Raising a lower bound with many small moment matrices: one C–S π bond and two lone pairs of thioformaldehyde

Thioformaldehyde (CH₂S, SMILES C=S). It lies in the yz plane. Bond lengths in Å: C–S 1.60. We keep 6 electrons in 7 localized RHF/cc-pVDZ orbitals, and freeze the other 18. Filled in the mean field: 1 = s(S), 2 = πx(C–S), 3 = py(S). Empty: 4 = πx*(C–S), 5 = outer dxy(S), 6 = outer hybrid(S), 7 = outer dx²−y²(S). Outer orbitals lie beyond the valence shells.

Let a_p and b_p remove an up and a down electron from orbital p, and E_pq = a_p†a_q + b_p†b_q. Then H = Σ h_pq E_pq + ½ Σ (pq|rs) (E_pq E_rs − δ_qr E_ps) is defined by these rounded integrals, with h_pq = h_qp and (pq|rs) = (qp|rs) = (rs|pq). Any others are set to zero. That can drop small repulsion integrals, apart from their mean field, which we add to h. With that and the rounding, this H is only a model of the active space. Energies are in millihartree.
h11 = −2808, h22 = −2227, h33 = −2377, h44 = −1896, h55 = −1707, h66 = −1450, h77 = −1699, h17 = −16, h24 = 298, h36 = 362
(11|11) = 564, (11|22) = 367, (11|33) = 461, (11|44) = 346, (11|55) = 489, (11|66) = 434, (11|77) = 485, (22|22) = 408, (22|33) = 364, (22|44) = 405, (22|55) = 401, (22|66) = 331, (22|77) = 401, (33|33) = 467, (33|44) = 337, (33|55) = 471, (33|66) = 412, (33|77) = 469, (44|44) = 452, (44|55) = 364, (44|66) = 316, (44|77) = 365, (55|55) = 529, (55|66) = 412, (55|77) = 494, (66|66) = 392, (66|77) = 410, (77|77) = 522
(12|12) = 44, (13|13) = 90, (14|14) = 46, (15|15) = 47, (16|16) = 46, (17|17) = 47, (23|23) = 17, (24|24) = 118, (25|25) = 50, (26|26) = 6, (27|27) = 51, (34|34) = 11, (35|35) = 80, (36|36) = 70, (37|37) = 78, (45|45) = 34, (46|46) = 5, (47|47) = 33, (56|56) = 20, (57|57) = 16, (67|67) = 19
(11|17) = 4, (11|24) = −108, (11|36) = −122, (22|17) = 21, (22|36) = −42, (33|17) = −31, (33|24) = −69, (33|36) = −86, (44|17) = 17, (44|24) = 56, (44|36) = −38, (55|17) = 2, (55|24) = −95, (55|36) = −91, (66|17) = −22, (66|24) = −55, (66|36) = −78, (77|17) = 2, (77|24) = −92, (77|36) = −89
(12|14) = −44, (12|27) = 39, (12|35) = 51, (12|47) = −33, (12|56) = −18, (13|16) = −50, (13|25) = 54, (13|37) = −70, (13|45) = −47, (13|67) = 25, (14|27) = −39, (14|35) = −50, (14|47) = 32, (14|56) = 19, (15|23) = 25, (15|26) = −6, (15|34) = −22, (15|46) = 10, (16|25) = −25, (16|37) = 33, (16|45) = 24, (16|67) = −23, (17|24) = −16, (17|36) = 9, (23|34) = −12, (23|46) = 4, (24|36) = 38, (25|37) = −35, (25|45) = −39, (25|67) = 9, (26|34) = 3, (26|46) = −4, (27|35) = 36, (27|47) = −38, (27|56) = −9, (34|46) = −4, (35|47) = −27, (35|56) = −24, (37|45) = 28, (37|67) = −23, (45|67) = −9, (47|56) = 10

E₀ is the lowest energy of this finite-basis H for 6 electrons with total spin 0. ⟨H⟩ is linear in the moments γ_pq = ⟨E_pq⟩ and Γ(pq|rs) = ⟨E_pq E_rs⟩ − δ_qr γ_ps, the spin-free one- and two-electron reduced density matrices (RDMs). As H is real, we can take the state to be real, with γ_pq = γ_qp and Γ(pq|rs) = Γ(rs|pq) = Γ(qp|sr). Minimizing ⟨H⟩ over all values of the moments that meet a chosen set of necessary conditions is a semidefinite program, and gives a lower bound (the variational 2-RDM method, or bootstrap).

Our operators are the excitations E_pq, the triplet excitations M_pq = √6 b_p†a_q, the singlet pairs S_pq = b_q a_p + b_p a_q, the triplet pairs T_pq = √6 a_q a_p, the hole pairs S† and T†, and c_p = √2 a_p and c†. The square roots only clear fractions. Averaging a state over all directions of its spin leaves γ and Γ unchanged, so we always do so, for trial states too. Then γ and Γ determine the averages of our operators' products, through ⟨a_p†a_q⟩ = γ_pq/2, ⟨a_p†b_r†b_s a_q⟩ = [2Γ(pq|rs) + Γ(ps|rq)]/6 and ⟨a_p†a_r†a_s a_q⟩ = [Γ(pq|rs) − Γ(ps|rq)]/6, and the same with a and b exchanged.

The N-representability conditions that we impose are:
- Sum rules, two for the number of electrons and one for the total spin: Σ γ_pp = 6, Σ_r Γ(pq|rr) = 5γ_pq and Σ_r Γ(pr|rq) = −γ_pq.
- The square O†O has ⟨O†O⟩ ≥ 0 for every real combination O of the operators in a chosen basis, so that their moment matrix ⟨A†B⟩ is positive semidefinite. It has a block for each type of operator, and the constant 1 counts as type E. Complete blocks give the P (S, T), Q (S†, T†) and G (E, M) conditions.

For a cubic operator O, the three-body terms cancel in the anticommutator {O†, O} = O†O + OO†, which we take as its square. So ⟨{O†, O}⟩ ≥ 0 is one more condition on the same moments (Erdahl). Cubic operators in the basis get blocks of their own, with entries ⟨{A†, B}⟩. The blocks Ec and Ma hold the products E_pq c_r (spin 1/2) and M_pq a_r (spin 3/2), and if complete they give the T2 condition. Sc and Ta hold S_pq c_r (spin 1/2) and T_pq a_r (spin 3/2), and give T1. Not all are independent, as S_pq c_r + S_qr c_p + S_rp c_q = 0.

This H is small enough to diagonalize, so we do that first. To make a trial state, we take the main kets of the exact lowest state, and optimize and round their amplitudes. This trial state, which we don't normalize, gives an upper bound. In its kets, pq creates the singlet pair a_p†b_q† + a_q†b_p†, and pp creates a_p†b_p†.
ψ = 500|11 22 33⟩ − 107|11 33 44⟩ − 21|11 22 55⟩ − 21|11 22 77⟩ − 19|11 22 66⟩ + 15|11 24 33⟩ + 15|14 27 33⟩ − 13|22 33 44⟩ − 10|11 24 36⟩ − 10|22 33 55⟩ − 10|22 33 77⟩ − 9|11 33 55⟩ − 9|11 33 77⟩ − 9|13 22 45⟩ − 9|22 33 66⟩ + 8|11 25 37⟩ − 8|11 27 35⟩ + 8|14 22 35⟩ − 8|16 22 37⟩ + 7|17 24 33⟩ − 6|11 22 44⟩ + 5|11 44 55⟩ + 5|11 44 66⟩ + 5|11 44 77⟩ + 4|16 25 33⟩ − 3|17 22 36⟩ + 3|33 44 55⟩ + 3|33 44 77⟩ + 2|11 23 46⟩ − 2|11 35 47⟩ + 2|11 37 45⟩ − 2|12 33 56⟩ + 2|12 35 44⟩ − 2|13 25 44⟩ + 2|17 22 33⟩ + 2|33 44 66⟩ − |11 24 55⟩ − |11 24 77⟩ + |11 55 77⟩ + |13 25 77⟩ − |14 27 55⟩ − |14 35 77⟩ − |16 25 77⟩ + |16 33 45⟩ + |16 37 44⟩ + |22 36 44⟩ + |22 44 55⟩ + |22 55 77⟩ + |22 66 77⟩ + |27 35 44⟩
Its energy is U ≈ −8980.452, and its correlation energy, counted from its first ket, is 61. The orbitals hold 1.99, 1.90, 1.98, 0.10, 0.01, 0.01 and 0.01 electrons. By the gap we mean U minus the lower bound, and by a gain or loss a rise or fall of the lower bound. We also use E₀ to judge our progress and decide when to stop.

We start with every linear and quadratic operator in the basis. The bound is then −8991.23.

Small matrices are cheaper than large ones, so instead of enlarging that basis we now choose small sets of operators of one type, and require each set's own moment matrix to be positive semidefinite. Sets may overlap. A step can start a new set, extend one, or merge two, and its cost is the number of new entries below the diagonal. At each step we look for moves that would rule out the current minimizer, and shortlist them by cheap estimates that use ψ. We try each candidate by solving again, and keep the one that gains most for its cost. Those that we show or work through are picked afterwards: the best of each sort of move, and a random sample of the others. Choices are made before rounding, and ties or very near ties are broken arbitrarily. Gains, losses and computed bounds follow from the rounded gaps, so a very small gain or loss shows as zero. Moments, matrix entries, weights and other diagnostics are each rounded from unrounded values, so they can disagree in the last digits, or show as zero when small. Numbers are computed in floating point unless they are called proved. Proved bounds are rounded outwards, and the windows between them come from the printed numbers, as do percentages. By the minimizer we mean the optimal moments, taken near their analytic centre if they aren't unique.

Steps 1 to 4, showing only what we keep:
step | gap | choice | cost | gain
1 | 10.78 | start {M11a7, M12a4} | 1 | 0.43
2 | 10.35 | start {T14a5, T16a7, T24a6} | 3 | 0.58
3 | 9.77 | add M52a3 to {M11a7, M12a4} | 2 | 0.23
4 | 9.54 | start {M16a7, M63a6} | 1 | 0.08

The dual solution is a certificate: it writes ⟨H⟩ as the bound plus nonnegative terms, such as weighted squares. A term's slack is its value in ψ, so the slacks add up to the gap and show where the bound, or ψ, falls short. In a tight certificate, an operator's square can therefore have a large weight only if the operator nearly annihilates ψ. A certificate's split into squares isn't unique, so squares that we quote in different places can come from different splits.

Step 5. The gap is 9.46. We try 23 candidates, and show 6.
Slack in each block or other part of the certificate, leaving out any that rounds to zero: E 3.7, M 1.5, S 1.5, S† 0.7, T 1.1, Ma 0.6, Ta 0.4.
The off-diagonal moments that lower the minimizer's energy most, relative to ψ, are Γ(25|37) = 0.13 (0.09 in ψ; coefficient −70 in ⟨H⟩, counting every term with this moment), Γ(17|17) = −0.073 (−0.040 in ψ; coefficient 47 in ⟨H⟩), Γ(15|15) = −0.072 (−0.040 in ψ; coefficient 47 in ⟨H⟩) and Γ(15|34) = 0.035 (0.003 in ψ; coefficient −44 in ⟨H⟩).
candidate | a violated O | ⟨{O†, O}⟩ | in ψ | cost | gain
add T25a7 to {T14a5, T16a7, T24a6} | T14a5 − 0.9 T24a6 − 0.4 T16a7 + 0.1 T25a7 | −0.0037 | 0.0085 | 3 | 0.14
start {M11a3, M53a5} | M11a3 + M53a5 | −0.0072 | 0.014 | 1 | 0.02
start {S17c5, S47c3} | S17c5 + 0.5 S47c3 | −0.0035 | 0.0077 | 1 | 0.03
start {T12a4, T23a5} | T12a4 + 0.4 T23a5 | −0.0076 | 0.0011 | 1 | 0.03
start {T15a7, T26a7, T34a7} | T34a7 − 0.9 T15a7 + 0.2 T26a7 | −0.0082 | 0.015 | 3 | 0.05
start {T24a5, T34a7} | T24a5 + 0.5 T34a7 | −0.0042 | 0.0052 | 1 | 0.05
We start {T24a5, T34a7}.

Step 6. The gap is 9.41. We try 22 candidates, and show 8.
The minimizer has γ44 = 0.103 (0.098 in ψ) and Γ(34|43) = −0.100 (−0.096 in ψ; coefficient 11 in ⟨H⟩). For A = S34c2, B = S23c4 and C = S13c7,
⟨{A†, A}⟩ = 4 − 2γ22 − 2γ33 − 2γ44 + Γ(22|33) + Γ(22|44) + 2Γ(33|44) + 2Γ(34|43) = −0.002
⟨{A†, B}⟩ = −2 + γ22 + γ33 + γ44 − Γ(22|33) − Γ(23|32) + Γ(24|42) − Γ(33|44) − Γ(34|43) = 0.008, ⟨{B†, B}⟩ = 4 − 2γ22 − 2γ33 − 2γ44 + 2Γ(22|33) + Γ(22|44) + 2Γ(23|32) + Γ(33|44) = 0.002
⟨{A†, C}⟩ = Γ(14|72) = −0.008, ⟨{B†, C}⟩ = Γ(12|74) = 0.006, ⟨{C†, C}⟩ = 4 − 2γ11 − 2γ33 − 2γ77 + 2Γ(11|33) + Γ(11|77) + 2Γ(13|31) + Γ(33|77) = 0.03
So O = A − 0.8B + 0.3C has ⟨{O†, O}⟩ = −0.019, against 0.015 in ψ.
candidate | a violated O | ⟨{O†, O}⟩ | in ψ | cost | gain
add T25a7 to {T14a5, T16a7, T24a6} | T14a5 − 0.9 T24a6 − 0.4 T16a7 + 0.1 T25a7 | −0.0037 | 0.0085 | 3 | 0.15
start {E62c6, E66c2} | E62c6 + 0.5 E66c2 | −0.0021 | 0.0033 | 1 | 0.01
start {M11a3, M41a5} | M11a3 − 0.5 M41a5 | −0.0036 | 0.0071 | 1 | 0.01
start {S12c3, S15c7} | S15c7 − 0.03 S12c3 | −0.0024 | 0.0083 | 1 | 0.01
start {S13c7, S23c4, S34c2} | S34c2 − 0.8 S23c4 + 0.3 S13c7 | −0.019 | 0.015 | 3 | 0.04
start {T12a4, T13a6} | T12a4 + 0.3 T13a6 | −0.0056 | 0.0026 | 1 | 0.03
start {T12a4, T23a5} | T12a4 + 0.4 T23a5 | −0.0086 | 0.0011 | 1 | 0.05
start {T14a6, T15a7, T26a7, T34a7} | T34a7 − 0.8 T15a7 + 0.7 T14a6 + 0.3 T26a7 | −0.013 | 0.019 | 6 | 0.12
We add T25a7 to {T14a5, T16a7, T24a6}.

Step 7. The gap is 9.26. We try 22 candidates, and show 6.
Terms with most slack, taking at most one from each block: the square of E45 + 0.9 E37 − 0.87 E13 − 0.72 E25 + … with weight 91 has 0.9; the square of M13 − 0.65 M45 + 0.48 M31 + 0.25 M67 + … with weight 49 has 0.6; the square of M12a4 − 0.61 M11a7 + 0.03 M52a3 with weight 38 has 0.45.
candidate | a violated O | ⟨{O†, O}⟩ | in ψ | cost | gain
add T26a7 to {T24a5, T34a7} | T24a5 + 0.8 T34a7 + 0.1 T26a7 | −0.0035 | 0.0071 | 2 | 0.08
start {M11a3, M41a5} | M11a3 − 0.5 M41a5 | −0.0041 | 0.0071 | 1 | 0.02
start {M11a3, M53a5} | M11a3 + 0.9 M53a5 | −0.0048 | 0.013 | 1 | 0.01
start {M11a4, M12a7, M54a5} | M11a4 + 0.5 M54a5 − 0.1 M12a7 | −0.0065 | 0.0089 | 3 | 0.05
start {S12c3, S15c7} | S15c7 − 0.03 S12c3 | −0.0022 | 0.0083 | 1 | 0.01
start {T12a4, T23a5} | T12a4 + 0.4 T23a5 | −0.0086 | 0.0011 | 1 | 0.05
We start {T12a4, T23a5}.

Step 8. The gap is 9.21. We try 18 candidates, and show 6.
The minimizer has Γ(11|44) = 0.192 (0.187 in ψ) and Γ(12|14) = 0.0045 (0.0017 in ψ; coefficient −88 in ⟨H⟩). For A = M12a4, B = M11a7, C = M41a4 and D = M52a3,
⟨{A†, A}⟩ = 3γ11 − 2Γ(11|22) − 2Γ(11|44) − Γ(12|21) − Γ(14|41) + Γ(22|44) − Γ(24|42) = 0.0140
⟨{A†, B}⟩ = Γ(12|74) − Γ(14|72) = 0.0135, ⟨{B†, B}⟩ = 3γ11 − 3Γ(11|11) − Γ(11|77) − 2Γ(17|71) = 0.022
⟨{A†, C}⟩ = −3Γ(12|14) = −0.0136, ⟨{B†, C}⟩ = −2Γ(14|47) − Γ(17|44) = −0.003, ⟨{C†, C}⟩ = 3γ44 − Γ(11|44) − 2Γ(14|41) − 3Γ(44|44) = 0.021
⟨{A†, D}⟩ = −Γ(14|35) − 2Γ(15|34) = −0.180, ⟨{B†, D}⟩ = 0, ⟨{C†, D}⟩ = 0, ⟨{D†, D}⟩ = 3γ55 + Γ(22|33) − 2Γ(22|55) − Γ(23|32) − Γ(25|52) − 2Γ(33|55) − Γ(35|53) = 5.64
So O = A − 0.5B + 0.5C + 0.03D has ⟨{O†, O}⟩ = −0.0066, against 0.013 in ψ.
candidate | a violated O | ⟨{O†, O}⟩ | in ψ | cost | gain
add M41a4 to {M11a7, M12a4, M52a3} | M12a4 − 0.5 M11a7 + 0.5 M41a4 + 0.03 M52a3 | −0.0066 | 0.013 | 3 | 0.04
add M43a4 to {M16a7, M63a6} | M63a6 + 0.2 M43a4 + 0.02 M16a7 | −0.0018 | 0.0040 | 2 | 0.05
add T26a7 to {T24a5, T34a7} | T24a5 + 0.8 T34a7 + 0.1 T26a7 | −0.0039 | 0.0071 | 2 | 0.10
start {M32a6, M64a6} | M64a6 + 0.1 M32a6 | −0.0053 | 0.0051 | 1 | 0.05
start {T15a6, T34a6} | T15a6 − 0.8 T34a6 | −0.0037 | 0.015 | 1 | 0.01
start {T24a7, T34a5} | T24a7 − 0.4 T34a5 | −0.0043 | 0.0032 | 1 | 0.03
We start {M32a6, M64a6}.

Step 9. The gap is 9.16. We try 18 candidates, and show 7.
The minimizer has Γ(16|61) = −0.0009 (−0.0038 in ψ; coefficient 46 in ⟨H⟩) and Γ(66|66) = 0.0060 (0.0035 in ψ). For A = M64a6, B = M11a4 and C = M32a6,
⟨{A†, A}⟩ = 3γ66 − Γ(44|66) − 2Γ(46|64) − 3Γ(66|66) = 0.0041
⟨{A†, B}⟩ = Γ(11|66) + 2Γ(16|61) = 0.0042, ⟨{B†, B}⟩ = 3γ11 − 3Γ(11|11) − Γ(11|44) − 2Γ(14|41) = 0.004
⟨{A†, C}⟩ = −Γ(23|64) − 2Γ(24|63) = −0.035, ⟨{B†, C}⟩ = 0, ⟨{C†, C}⟩ = 3γ33 − 2Γ(22|33) + Γ(22|66) − Γ(23|32) − Γ(26|62) − 2Γ(33|66) − Γ(36|63) = 0.29
So O = A − 0.7B + 0.1C has ⟨{O†, O}⟩ = −0.0039, against 0.0058 in ψ.
candidate | a violated O | ⟨{O†, O}⟩ | in ψ | cost | gain
add M11a4 to {M32a6, M64a6} | M64a6 − 0.7 M11a4 + 0.1 M32a6 | −0.0039 | 0.0058 | 2 | 0.09
add T26a7 to {T24a5, T34a7} | T24a5 + 0.8 T34a7 + 0.1 T26a7 | −0.0037 | 0.0071 | 2 | 0.10
start {S17c5, S47c3} | S17c5 + 0.4 S47c3 | −0.0056 | 0.0072 | 1 | 0.07
start {T14a7, T15a6, T34a6} | T15a6 − 0.9 T34a6 − 0.4 T14a7 | −0.0075 | 0.014 | 3 | 0.10
start {T15a7, T26a7, T34a7} | T34a7 − 0.9 T15a7 + 0.2 T26a7 | −0.012 | 0.015 | 3 | 0.10
start {T24a7, T25a6, T34a5} | T24a7 − 0.5 T34a5 + 0.1 T25a6 | −0.0054 | 0.0035 | 3 | 0.08
start {T24a7, T34a5} | T24a7 − 0.4 T34a5 | −0.0037 | 0.0032 | 1 | 0.03
We start {S17c5, S47c3}.

Step 10. The gap is 9.09. We try 20 candidates, and show 7.
The minimizer has γ55 = 0.0150 (0.0120 in ψ) and γ77 = 0.0142 (0.0114 in ψ). For A = S17c5, B = S47c3 and C = S36c5,
⟨{A†, A}⟩ = 4 − 2γ11 − 2γ55 − 2γ77 + Γ(11|55) + 2Γ(11|77) + 2Γ(17|71) + Γ(55|77) = 0.0060
⟨{A†, B}⟩ = Γ(14|53) = −0.0132, ⟨{B†, B}⟩ = 4 − 2γ33 − 2γ44 − 2γ77 + Γ(33|44) + Γ(33|77) + 2Γ(44|77) + 2Γ(47|74) = 0.029
⟨{A†, C}⟩ = 2Γ(13|76) + 2Γ(16|73) = 0.0084, ⟨{B†, C}⟩ = −Γ(45|76) − Γ(46|75) = −0.002, ⟨{C†, C}⟩ = 4 − 2γ33 − 2γ55 − 2γ66 + Γ(33|55) + 2Γ(33|66) + 2Γ(36|63) + Γ(55|66) = 0.021
So O = A + 0.4B − 0.3C has ⟨{O†, O}⟩ = −0.0026, against 0.0075 in ψ.
candidate | a violated O | ⟨{O†, O}⟩ | in ψ | cost | gain
add M21a4 to {M11a7, M12a4, M52a3} | M12a4 + 0.2 M21a4 + 0.03 M52a3 | −0.0019 | 0.015 | 3 | 0.05
add M11a4 to {M32a6, M64a6} | M64a6 − 0.6 M11a4 + 0.1 M32a6 | −0.0040 | 0.0051 | 2 | 0.10
add S36c5 to {S17c5, S47c3} | S17c5 + 0.4 S47c3 − 0.3 S36c5 | −0.0026 | 0.0075 | 2 | 0.05
start {M12a7, M22a4, M31a5, M54a5} | M54a5 − 0.8 M22a4 − 0.5 M31a5 − 0.1 M12a7 | −0.0079 | 0.0062 | 6 | 0.05
start {T14a6, T15a7, T26a7, T34a7} | T34a7 + 0.7 T14a6 − 0.7 T15a7 + 0.3 T26a7 | −0.014 | 0.019 | 6 | 0.18
start {T24a7, T34a5} | T24a7 − 0.3 T34a5 | −0.0059 | 0.0028 | 1 | 0.07
start {T24a7, T36a7} | T24a7 + 0.1 T36a7 | −0.0035 | 0.0047 | 1 | 0.02
We start {T24a7, T34a5}.

Step 11. The gap is 9.02. We try 21 candidates, and show 6.
The minimizer has γ55 = 0.0151 (0.0120 in ψ) and γ77 = 0.0141 (0.0114 in ψ). For A = S17c5, B = S47c3 and C = S13c2,
⟨{A†, A}⟩ = 4 − 2γ11 − 2γ55 − 2γ77 + Γ(11|55) + 2Γ(11|77) + 2Γ(17|71) + Γ(55|77) = 0.0055
⟨{A†, B}⟩ = Γ(14|53) = −0.0126, ⟨{B†, B}⟩ = 4 − 2γ33 − 2γ44 − 2γ77 + Γ(33|44) + Γ(33|77) + 2Γ(44|77) + 2Γ(47|74) = 0.029
⟨{A†, C}⟩ = Γ(25|37) = 0.120, ⟨{B†, C}⟩ = −Γ(14|27) − Γ(17|24) = −0.13, ⟨{C†, C}⟩ = 4 − 2γ11 − 2γ22 − 2γ33 + Γ(11|22) + 2Γ(11|33) + 2Γ(13|31) + Γ(22|33) = 3.77
So O = A + 0.3B − 0.02C has ⟨{O†, O}⟩ = −0.0012, against 0.0062 in ψ.
candidate | a violated O | ⟨{O†, O}⟩ | in ψ | cost | gain
add S13c2 to {S17c5, S47c3} | S17c5 + 0.3 S47c3 − 0.02 S13c2 | −0.0012 | 0.0062 | 2 | 0.04
add S36c5 to {S17c5, S47c3} | S17c5 + 0.4 S47c3 − 0.3 S36c5 | −0.0026 | 0.0075 | 2 | 0.07
add T26a7 to {T24a5, T34a7} | T24a5 + 0.7 T34a7 + 0.1 T26a7 | −0.0033 | 0.0056 | 2 | 0.10
start {M11a2, M52a5} | M52a5 + 0.6 M11a2 | −0.0032 | 0.015 | 1 | 0.01
start {T12a5, T23a4} | T12a5 + 0.8 T23a4 | −0.0032 | 0.0040 | 1 | 0.01
start {T14a6, T15a7, T26a7, T34a7} | T14a6 + T34a7 − 0.7 T15a7 + 0.3 T26a7 | −0.017 | 0.022 | 6 | 0.16
We add T26a7 to {T24a5, T34a7}.

Step 12. The gap is 8.92. We try 20 candidates, and show 6.
candidate | a violated O | ⟨{O†, O}⟩ | in ψ | cost | gain
add M11a4 to {M32a6, M64a6} | M64a6 − 0.6 M11a4 + 0.1 M32a6 | −0.0038 | 0.0051 | 2 | 0.08
start {S12c3, S15c7} | S15c7 − 0.03 S12c3 | −0.0016 | 0.0083 | 1 | 0.00
start {S15c4, S25c7} | S15c4 − 0.1 S25c7 | −0.0016 | 0.0056 | 1 | 0.00
start {T12a3, T14a6, T26a7} | T14a6 + 0.1 T26a7 + 0.02 T12a3 | −0.0051 | 0.0077 | 3 | 0.04
start {T14a6, T15a7, T26a7, T34a7} | T14a6 + 0.6 T34a7 − 0.4 T15a7 + 0.2 T26a7 | −0.011 | 0.013 | 6 | 0.16
start {T14a6, T26a7, T35a6} | T14a6 − 0.3 T35a6 + 0.1 T26a7 | −0.0055 | 0.0092 | 3 | 0.05
We add M11a4 to {M32a6, M64a6}.

Step 13. The gap is 8.84. We try 20 candidates, and show 5.
The minimizer has Γ(24|24) = −0.413 (−0.404 in ψ; coefficient 118 in ⟨H⟩) and γ55 = 0.0153 (0.0120 in ψ). For A = S22c5, B = S37c2, C = S13c4 and D = S44c5,
⟨{A†, A}⟩ = 8 − 8γ22 − 4γ55 + 4Γ(22|22) + 4Γ(22|55) = 0.387
⟨{A†, B}⟩ = −2Γ(23|57) − 2Γ(27|53) = −0.024, ⟨{B†, B}⟩ = 4 − 2γ22 − 2γ33 − 2γ77 + Γ(22|33) + Γ(22|77) + 2Γ(33|77) + 2Γ(37|73) = 0.029
⟨{A†, C}⟩ = 0, ⟨{B†, C}⟩ = Γ(17|42) = −0.006, ⟨{C†, C}⟩ = 4 − 2γ11 − 2γ33 − 2γ44 + 2Γ(11|33) + Γ(11|44) + 2Γ(13|31) + Γ(33|44) = 0.20
⟨{A†, D}⟩ = 4Γ(24|24) = −1.653, ⟨{B†, D}⟩ = 0, ⟨{C†, D}⟩ = −2Γ(14|35) − 2Γ(15|34) = −0.286, ⟨{D†, D}⟩ = 8 − 8γ44 − 4γ55 + 4Γ(44|44) + 4Γ(44|55) = 7.53
So O = A + 0.6B + 0.3C + 0.23D has ⟨{O†, O}⟩ = −0.017, against 0.015 in ψ.
candidate | a violated O | ⟨{O†, O}⟩ | in ψ | cost | gain
add M21a4 to {M11a7, M12a4, M52a3} | M12a4 + 0.2 M21a4 + 0.03 M52a3 | −0.0017 | 0.015 | 3 | 0.05
add S36c5 to {S17c5, S47c3} | S17c5 + 0.4 S47c3 − 0.3 S36c5 | −0.0021 | 0.0075 | 2 | 0.05
start {M12a4, M21a4, M41a2} | M21a4 + 0.7 M12a4 − 0.2 M41a2 | −0.0089 | 0.014 | 3 | 0.01
start {M52a5, M53a7} | M52a5 + 0.4 M53a7 | −0.0027 | 0.0074 | 1 | 0.00
start {S13c4, S22c5, S37c2, S44c5} | S22c5 + 0.6 S37c2 + 0.3 S13c4 + 0.23 S44c5 | −0.017 | 0.015 | 6 | 0.12
We add S36c5 to {S17c5, S47c3}.

Steps 14 to 20, showing only what we keep:
step | gap | choice | cost | gain
14 | 8.79 | start {S13c4, S22c5, S37c2, S44c5} | 6 | 0.12
15 | 8.67 | add S25c4 to {S13c4, S22c5, S37c2, S44c5} | 4 | 0.08
16 | 8.59 | start {M62a5, M63a7, M73a6} | 3 | 0.05
17 | 8.54 | add M61a7 to {M16a7, M63a6} | 2 | 0.05
18 | 8.49 | add M62a3 to {M11a4, M32a6, M64a6} | 3 | 0.05
19 | 8.44 | add T23a7 to {T24a5, T26a7, T34a7} | 3 | 0.05
20 | 8.39 | start {S15c4, S25c7, S26c4} | 3 | 0.06

We stop here, because our limited search finds no candidate that gains much for its cost, though a wider one might. We end with 11 sets and 45 entries, for which the bound is −8988.78 and the gap is 8.33:
set | loss if removed
M11a7, M12a4, M52a3 | 0.01
M62a5, M63a7, M73a6 | 0.09
M16a7, M61a7, M63a6 | 0.08
M11a4, M32a6, M62a3, M64a6 | 0.28
S17c5, S36c5, S47c3 | 0.24
S13c4, S22c5, S25c4, S37c2, S44c5 | 0.23
S15c4, S25c7, S26c4 | 0.06
T14a5, T16a7, T24a6, T25a7 | 0.78
T12a4, T23a5 | 0.20
T24a7, T34a5 | 0.10
T23a7, T24a5, T26a7, T34a7 | 0.21
Merging all the sets of each type would take 199 entries and leave a gap of 8.31.

Completing every cubic block would leave a gap of 0.453.

The sum-of-squares certificate for the conditions that we chose, rounded to rational numbers and verified in exact arithmetic, proves E₀ ≥ −8988.79. These are some of its main squares:
weight | operator | slack
190 | E35 + 0.74 E27 − 0.59 E14 + 0.24 E12 + … | 0.6
132 | E24 + 0.4 E44 + 0.32 E22 − 0.4 + … | 0.4
55 | T24a6 − 0.79 T14a5 + 0.62 T16a7 − 0.09 T25a7 | 0.5
40 | T24a5 + 0.73 T34a7 − 0.21 T23a7 + 0.12 T26a7 | 0.2
16 | S22c5 + 0.77 S37c2 + 0.43 S25c4 + 0.39 S13c4 + … | 0.3
15 | M63a7 + 0.97 M73a6 + 0.52 M62a5 | 0.1
The sum E22 + E44 counts the electrons in πx(C–S) and πx*(C–S) together, and that number fluctuates much less than its parts: its variance is 0.013 in ψ, against 0.18 for E44 alone.
Since S37c2 takes an electron from the nearly empty outer dx²−y²(S), and its adjoint puts an electron into the nearly full py(S), both nearly annihilate ψ, and its square averages to only 0.019 there.
Since M63a7 takes an electron from the nearly empty outer dx²−y²(S), and its adjoint takes an electron from the nearly empty outer hybrid(S), both nearly annihilate ψ, and its square averages to only 0.022 there.

With the trial state, we have proved −8988.79 ≤ E₀ ≤ −8980.45, a window of 8.34, or 14% of ψ's correlation energy. Our earlier diagonalization gave E₀ ≈ −8980.72, so the lower bound is off by 8.07 and the upper by 0.27.